Three strictly correlated electrons in a dot of 15 squares

In the continuous plane, the density ρ is constant on unit squares, listed with their lowest corners: A (0,0) 0.05, B (1,0) 0.1, C (0,1) 0.2, D (1,1) 0.3, E (2,1) 0.25, F (0,2) 0.25, G (1,2) 0.4, H (2,2) 0.35, J (3,2) 0.15, K (4,2) 0.05, L (0,3) 0.2, M (1,3) 0.3, P (2,3) 0.25, Q (0,4) 0.05, R (2,4) 0.1. Pairs at distance d repel with w = 1/√(d² + 1). V is the least mean repulsion of any plan, a joint distribution of the 3 positions with density ρ.

Bounds on V are rounded outwards (lower ones down, upper ones up), and the constant κ is rounded up. Gaps come from the printed numbers.

With ∫rρ = (5.15, 7.5) and ∫r²ρ = 33.40, the mean d² of a pair is at most (33.40 − 82.77/3) = 5.81, which would need a fixed centre of mass. As w is falling and convex in d², V ≥ 1.149.

A plan on cell centres becomes a continuous one, with the same distances, when all particles slide together across their cells. This one gives V ≤ 1.332:
probability | cells | d² | repulsion, rounded
0.05 | AGP | 5, 13, 2 | 0.4082 + 0.2673 + 0.5774 = 1.2529
0.05 | BGP | 4, 10, 2 | 0.4472 + 0.3015 + 0.5774 = 1.3261
0.05 | BGR | 4, 17, 5 | 0.4472 + 0.2357 + 0.4082 = 1.0911
0.2 | CHM | 5, 5, 2 | 0.4082 + 0.4082 + 0.5774 = 1.3938
0.05 | DGR | 1, 10, 5 | 0.7071 + 0.3015 + 0.4082 = 1.4168
0.15 | DHL | 2, 5, 5 | 0.5774 + 0.4082 + 0.4082 = 1.3938
0.05 | DJM | 5, 4, 5 | 0.4082 + 0.4472 + 0.4082 = 1.2636
0.05 | DKM | 10, 4, 10 | 0.3015 + 0.4472 + 0.3015 = 1.0502
0.15 | EFP | 5, 4, 5 | 0.4082 + 0.4472 + 0.4082 = 1.2636
0.05 | EGL | 2, 8, 2 | 0.5774 + 0.3333 + 0.5774 = 1.4881
0.05 | EGQ | 2, 13, 5 | 0.5774 + 0.2673 + 0.4082 = 1.2529
0.1 | FGJ | 1, 9, 4 | 0.7071 + 0.3162 + 0.4472 = 1.4705

For a lower bound, take any plan and round each coordinate up or down at random, independently and without bias, to a mesh of spacing h. That adds a variance of h²/6 on average, so if w″ ≤ κ the repulsion rises by at most κh²/6 for each pair and axis, or κh² in all. Here w″ peaks at d² = 1.5, and κ = 0.203 suffices. Whatever the plan, each cell's weight goes equally to its corners, giving node occupations m. So for any potential u on the nodes, the rounded plan costs at least the mesh bound, Σmu + min(repulsion − Σu), minimized over all their configurations. For h = 1, with an optimal u rounded:
y = 0, x = 0, 1, 2: m = 0.0125, 0.0375, 0.025; u = 0.057, 0.154, 0.173
y = 1, x = 0, 1, 2, 3: m = 0.0625, 0.1625, 0.1625, 0.0625; u = 0.185, 0.351, 0.387, 0.272
y = 2, x = 0, 1, 2, 3, 4, 5: m = 0.1125, 0.2875, 0.325, 0.1875, 0.05, 0.0125; u = 0.291, 0.566, 0.696, 0.456, 0.18, 0
y = 3, x = 0, 1, 2, 3, 4, 5: m = 0.1125, 0.2875, 0.325, 0.1875, 0.05, 0.0125; u = 0.286, 0.562, 0.699, 0.459, 0.188, 0.008
y = 4, x = 0, 1, 2, 3: m = 0.0625, 0.1375, 0.1625, 0.0875; u = 0.181, 0.349, 0.385, 0.28
y = 5, x = 0, 1, 2, 3: m = 0.0125, 0.0125, 0.025, 0.025; u = 0.057, 0.149, 0.172, 0.099
Rounded down, Σmu is 1.3476 and the minimum is −0.1449, with particles at (2, 2), (1, 3) and (3, 5).

Finer meshes, with upper bounds from sliding plans across cells of side h (the best of which stands for V in gap/V), give
h | nodes | mesh bound | κh², rounded up | V ≥ | V ≤ | gap/V | time
1 | 27 | 1.202 | 0.203 | 0.999 | 1.332 | 26% | 0.03 s
1/2 | 83 | 1.246 | 0.051 | 1.195 | 1.277 | 6.5% | 0.1 s
1/3 | 169 | 1.255 | 0.023 | 1.232 | 1.269 | 2.9% | 0.5 s
1/4 | 285 | 1.2582 | 0.0127 | 1.2455 | 1.2656 | 1.6% | 2 s

Averages over the finest plan (uncertified):
one electron in | the others' centre | nearest neighbour
A, around (0.5, 0.5) | (2.0, 2.8) | 2.4
B, around (1.5, 0.5) | (1.8, 3.0) | 2.2
C, around (0.5, 1.5) | (2.2, 2.9) | 2.0
D, around (1.5, 1.5) | (1.8, 3.1) | 1.7
E, around (2.5, 1.5) | (1.4, 3.0) | 1.9
F, around (0.5, 2.5) | (2.3, 2.5) | 1.8
G, around (1.5, 2.5) | (2.0, 2.5) | 1.7
H, around (2.5, 2.5) | (1.0, 2.5) | 1.7
J, around (3.5, 2.5) | (1.2, 2.5) | 2.1
K, around (4.5, 2.5) | (1.4, 2.4) | 2.9
L, around (0.5, 3.5) | (2.1, 2.1) | 2.0
M, around (1.5, 3.5) | (1.8, 1.9) | 1.8
P, around (2.5, 3.5) | (1.3, 2.0) | 1.9
Q, around (0.5, 4.5) | (2.0, 2.2) | 2.4
R, around (2.5, 4.5) | (1.5, 2.0) | 2.3